Heat-bath dynamics of the paths of a 3-state Markov chain

A doubly infinite sequence of the letters a, b, c is a stationary Markov chain, whose transition matrix is [[3,2,1], [3,1,2], [2,1,3]]/6. At rate 1 each site is redrawn given all the others. Bound the generator's gap Δ in equilibrium.

All bounds are rounded outwards (lower ones down, upper ones up). The percentage width comes from the printed bounds, as does the percentage after “at least”, which is rounded down.

Minus the generator is H = Σhᵢ, with projectors hᵢ = 1 − (conditional average over site i). In each context, with a dot for that site, the odds of a:b:c are
9:6:2 in a·a
6:2:1 in a·b
3:4:3 in a·c
9:3:4 in b·a
6:1:2 in b·b
3:2:6 in b·c
2:1:2 in c·a
4:1:3 in c·b
2:2:9 in c·c

Path coupling gives Δ ≥ κ if a one-site difference between two copies always heals faster, by κ, than it spreads. The difference heals at rate 1, and spreads at the total variation by which it shifts a neighbour's law. When the site beyond is a, b, c, that is:
difference | left | right | worst total
a/b | 7/51, 5/48, 1/10 | 45/272, 1/9, 27/110 | 2147/5610
a/c | 39/170, 13/44, 19/65 | 24/85, 19/72, 51/130 | 1967/2860
b/c | 11/30, 13/33, 9/26 | 13/80, 1/6, 21/143 | 37/66
So κ = 1 − 1967/2860 = 893/2860.

H² is H plus anticommutators, and only nearby ones can be negative. They obey {hᵢ,hⱼ} ≥ −c(hᵢ + hⱼ), with c the largest canonical correlation below 1 between the two sites, given the rest. The leading cases, one for each nonzero value:
context | joint weights | c²
a··a | [[27,18,6], [18,6,8], [6,3,6]] | 260100x² − 20897x + 162 = 0, x = 0.07165
a··b | [[18,6,3], [12,2,4], [4,1,3]] | 110160x² − 7547x + 48 = 0, x = 0.06141
a··c | [[9,12,9], [6,4,12], [2,2,9]] | 0.1077
b··a | [[27,18,6], [9,3,4], [12,6,12]] | 0.09309
b··b | [[18,6,3], [6,1,2], [8,2,6]] | 7128x² − 631x + 3 = 0, x = 0.08348
b··c | [[9,12,9], [3,2,6], [4,4,18]] | 0.1337
c··a | [[18,12,4], [9,3,4], [18,9,18]] | 707200x² − 65527x + 432 = 0, x = 0.08551
c··b | [[12,4,2], [6,1,2], [12,3,9]] | 37440x² − 3099x + 16 = 0, x = 0.07724
c··c | [[6,8,6], [3,2,6], [6,6,27]] | 92950x² − 11699x + 54 = 0, x = 0.1211
So c ≤ 0.366: H² ≥ (1 − 2c)H gives Δ ≥ 0.268.

The transfer matrix on a, b, c is [[3,2,1], [3,1,2], [2,1,3]]/6. From (x − 1)(36x² − 6x − 1) = 0 its top eigenvalue is 1, with left vector (13, 7, 9) and right (1, 1, 1). So P(aa) = 13/58, P(ab) = 13/87, P(ac) = 13/174, P(ba) = 7/58, P(bb) = 7/174, P(bc) = 7/87, P(ca) = 3/29, P(cb) = 3/58, P(cc) = 9/58.

Upper bounds. A test function Σₓe^(ikx)uₓ gives Δ ≤ f/S, its Dirichlet form over its variance, per site. Below, [w] is 1 where the string w occurs and 0 elsewhere. For u = [c] at k = 0, f sums probability × rate × |change|² over one direction of each move that contributes: a(c→a)a 13/522 × 9/17 × 1; a(c→a)b 13/1044 × 2/3 × 1; a(c→a)c 13/348 × 3/10 × 1; a(c→b)a 13/522 × 6/17 × 1; a(c→b)b 13/1044 × 2/9 × 1; a(c→b)c 13/348 × 2/5 × 1; b(c→a)a 7/261 × 9/16 × 1; b(c→a)b 7/522 × 2/3 × 1; b(c→a)c 7/174 × 3/11 × 1; b(c→b)a 7/261 × 3/16 × 1; b(c→b)b 7/522 × 1/9 × 1; b(c→b)c 7/174 × 2/11 × 1; c(c→a)a 3/58 × 2/5 × 1; c(c→a)b 3/116 × 1/2 × 1; c(c→a)c 9/116 × 2/13 × 1; c(c→b)a 3/58 × 1/5 × 1; c(c→b)b 3/116 × 1/8 × 1; c(c→b)c 9/116 × 2/13 × 1. S is the Fourier sum of the covariances at all distances, and both come from unrounded values. The best few distinct bounds from each length of string, with k the best multiple of π/2 or π/3 for each u:
u | mean | covariance at distance 0, 1, … | k | S | f | Δ ≤
[a] | 13/29 | 208/841, 39/1682, 325/30276 | 0 | 0.322 | 0.221 | 0.687
[c] | 9/29 | 180/841, 99/1682, 53/3364 | 0 | 0.375 | 0.179 | 0.478
[a] − [c] | 4/29 | 622/841, 919/5046, 0.0509 | 0 | 1.243 | 0.6267 | 0.505
[b] − [c] | −2/29 | 460/841, 295/5046, 755/30276 | 0 | 0.730 | 0.484 | 0.664
[aa] | 13/58 | 585/3364, 52/841, 39/6728 | 0 | 0.3162 | 0.3194 | 1.02
[cc] | 9/58 | 441/3364, 45/841, 99/6728 | 0 | 0.278 | 0.187 | 0.673
[aba] | 13/174 | 0.0691, −169/30276, 52/7569 | π | 0.0932 | 0.118 | 1.27
[ccc] | 9/116 | 963/13456, 441/13456, 45/3364 | 0 | 0.17392 | 0.15324 | 0.882
Optimizing u on 2, 3, 4, 5 sites (6, 18, 54, 162 parameters, 0.2 s) gives Δ ≤ 0.4691, 0.4679, 0.4678, 0.4678 at k = 0.

Lower bounds. Let εₘ be the least nonzero level of m consecutive terms with the worst fixed boundary. Terms more than 1 apart commute, so their products are ≥ 0, and ‖h‖ ≤ 1. Squaring the block and adding its translates, as Knabe did, then gives Δ ≥ (mεₘ − 1)/(m − 1). Gosset and Mozgunov's weights j(m + 1 − j) on the terms give (35/32)(ε₅ − 1/7) at m = 5. A semidefinite program also finds a γ for which H² − γH splits into positive m-term pieces and positive distant products, so Δ ≥ γ.
m | largest matrix | εₘ ≥ | that boundary | Knabe | Gosset–Mozgunov | unknowns in the program | γ | seconds
2 | 9 | 0.6342 | b…c | 0.2684 | 0.2684 | 27 | 0.446 | 0.06
3 | 27 | 0.5642 | b…c | 0.3463 | 0.366 | 324 | 0.4651 | 0.2
4 | 81 | 0.5291 | c…c | 0.372 | 0.391 | – | not run | 0.04
5 | 243 | 0.5099 | c…c | 0.387 | 0.401 | – | not run | 0.3

So 0.4651 ≤ Δ ≤ 0.4678, a width of 0.58% of the upper bound. The level ε₅ exceeds Δ by at least 8.9%.